Free energy of a mixed-spin Heisenberg cluster on a bipyramid over a 3-gon

Quantum spins a, e of size 1/2 and b, c, d of size 2 have H = ΣJ S·S′ = a·b + a·c + a·d + b·e + c·e + d·e − 2 (b·c + b·d + c·d). With ħ and Boltzmann's constant 1, bound F = −T ln Z at T = 5.

Bounds are rounded outwards (lower ones down, upper ones up), and the gaps between them come from the printed numbers.

There are 2² × 5³ = 500 states. With X = S(S + 1) = 3/4 and 6, the means mₙ of Hⁿ over them are m₁ = 0, m₂ = ΣJ²XX′/3 = (6×(3/4)×6 + 3×4×6²)/3 = 153 and, with seven triangles, abc, abd, acd, bcd, bce, bde and cde, m₃ = (2/3)ΣΠ(JX) − ΣJ³XX′/6 = (2/3)(−6×54 − 1728) − (−837)/6 = −2457/2. Exact integer traces give the next ones as 296658/5, −2172213/2, 179060778/5, −8916382377/10.

Adding angular momenta, a·(b + c + d) ≥ −7/2, −2 c·(b + d) ≥ −16, −2 b·d ≥ −8 and e·(b + c + d) ≥ −7/2, so H ≥ −31. Likewise a·(b + c + d) ≤ 3, −2 (b·c + b·d + c·d) ≤ 18 and e·(b + c + d) ≤ 3, so H ≤ 24.

Z/500 is the mean over the spectrum of φ(x) = exp(−(1/5)x), whose derivatives alternate in sign. A Gauss, Radau or Lobatto rule replaces the spectrum by a few weighted nodes with the same first K moments. It fixes none, one or both of those two ends as nodes, and the others are the roots of an orthogonal polynomial. By Hermite's remainder it overestimates Z if it has a node at −31, and otherwise underestimates it.
K = 2: Radau gives (153/1114) φ(−31) + (961/1114) φ(153/31) ≈ 67.68 + 0.32, so F ≥ −52.171.
   Radau gives (64/81) φ(−51/8) + (17/81) φ(24) ≈ 2.8276 + 0.0017, so F ≤ −36.273.
K = 3: Lobatto gives 0.09269 φ(−31) + 0.7964 φ(105/394) + 0.1109 φ(24) ≈ 45.67 + 0.76 + 0.0009, so F ≥ −50.263.
   Gauss, from the roots of 34x² + 273x − 5202, gives 0.3456 φ(−17.02) + 0.6544 φ(8.990) ≈ 10.397 + 0.108, so F ≤ −42.832.
K = 4: Radau, from the roots of 190090x² − 268828x − 20223891, gives 0.05188 φ(−31) + 0.4287 φ(−9.632) + 0.5194 φ(11.05) ≈ 25.56 + 2.94 + 0.06, so F ≥ −47.834.
   Radau, from the roots of 69780x² + 1023554x − 7723047, gives 0.251423 φ(−20.1586) + 0.6968 φ(5.490) + 0.05178 φ(24) ≈ 14.170 + 0.232 + 0.0004, so F ≤ −44.410.
K = 5: Lobatto, from the roots of x² + 4.1237x − 107.87, gives 0.04213 φ(−31) + 0.3428 φ(−12.65) + 0.5894 φ(8.527) + 0.02570 φ(24) ≈ 20.76 + 4.30 + 0.11 + 0.0002, so F ≥ −47.202.
   Gauss, from the roots of x³ + 16.185x² − 257.83x − 1247.8, gives 0.13428 φ(−24.603) + 0.4534 φ(−4.063) + 0.4123 φ(12.48) ≈ 18.408 + 1.022 + 0.034, so F ≤ −45.915.
K = 6: Radau, from the roots of x³ + 3.3874x² − 239.74x + 113.77, gives 0.03141 φ(−31) + 0.20674 φ(−17.477) + 0.4403 φ(0.4782) + 0.3215 φ(13.61) ≈ 15.48 + 6.81 + 0.40 + 0.02, so F ≥ −46.688.
   Radau, from the roots of x³ + 22.9058x² − 159.247x − 1991.63, gives 0.103312 φ(−26.0837) + 0.3871 φ(−7.292) + 0.4962 φ(10.47) + 0.01342 φ(24) ≈ 19.044 + 1.664 + 0.061 + 0.0001, so F ≤ −46.240.

Twenty traces took 0.08 s. Gaps are relative to −T ln 500 − F, which is 15.5 at the last row's midpoint, and K = 11 is skipped.
K | F ≥ | F ≤ | gap
6 | −46.688 | −46.240 | 2.9%
7 | −46.600 | −46.474 | 0.81%
8 | −46.550 | −46.514 | 0.23%
9 | −46.5436 | −46.5363 | 0.047%
10 | −46.5410 | −46.5392 | 0.012%
12 | −46.540625 | −46.540575 | 0.00032%
13 | −46.5406191 | −46.5406139 | 3.4×10⁻⁵%
For the lower bound at K = 6, the bond-by-bond floor −33 gives −46.818.

The susceptibility has χT = tr M²e^(−H/T)/Z, with M = ΣSᶻ. The same rules bound that trace, on the spectrum weighted by M², and it is divided by the opposite bound on Z. The mean of M² over all states is ΣX/3 = 13/2, that of M²H is (2/9)ΣJXX′ = −42, and higher powers of H give 1257, −110286/5, 2994141/5, −71065746/5. With K = 12:
T | F ≥ | F ≤ | χT ≥ | χT ≤
20 | −128.531 | −128.530 | 8.764 | 8.765
10 | −70.837 | −70.836 | 10.565 | 10.566
5 | −46.541 | −46.540 | 11.440 | 11.441
5/2 | −37.449 | −37.442 | 10.60 | 10.66
5/4 | −34.02 | −33.95 | 9.62 | 10.59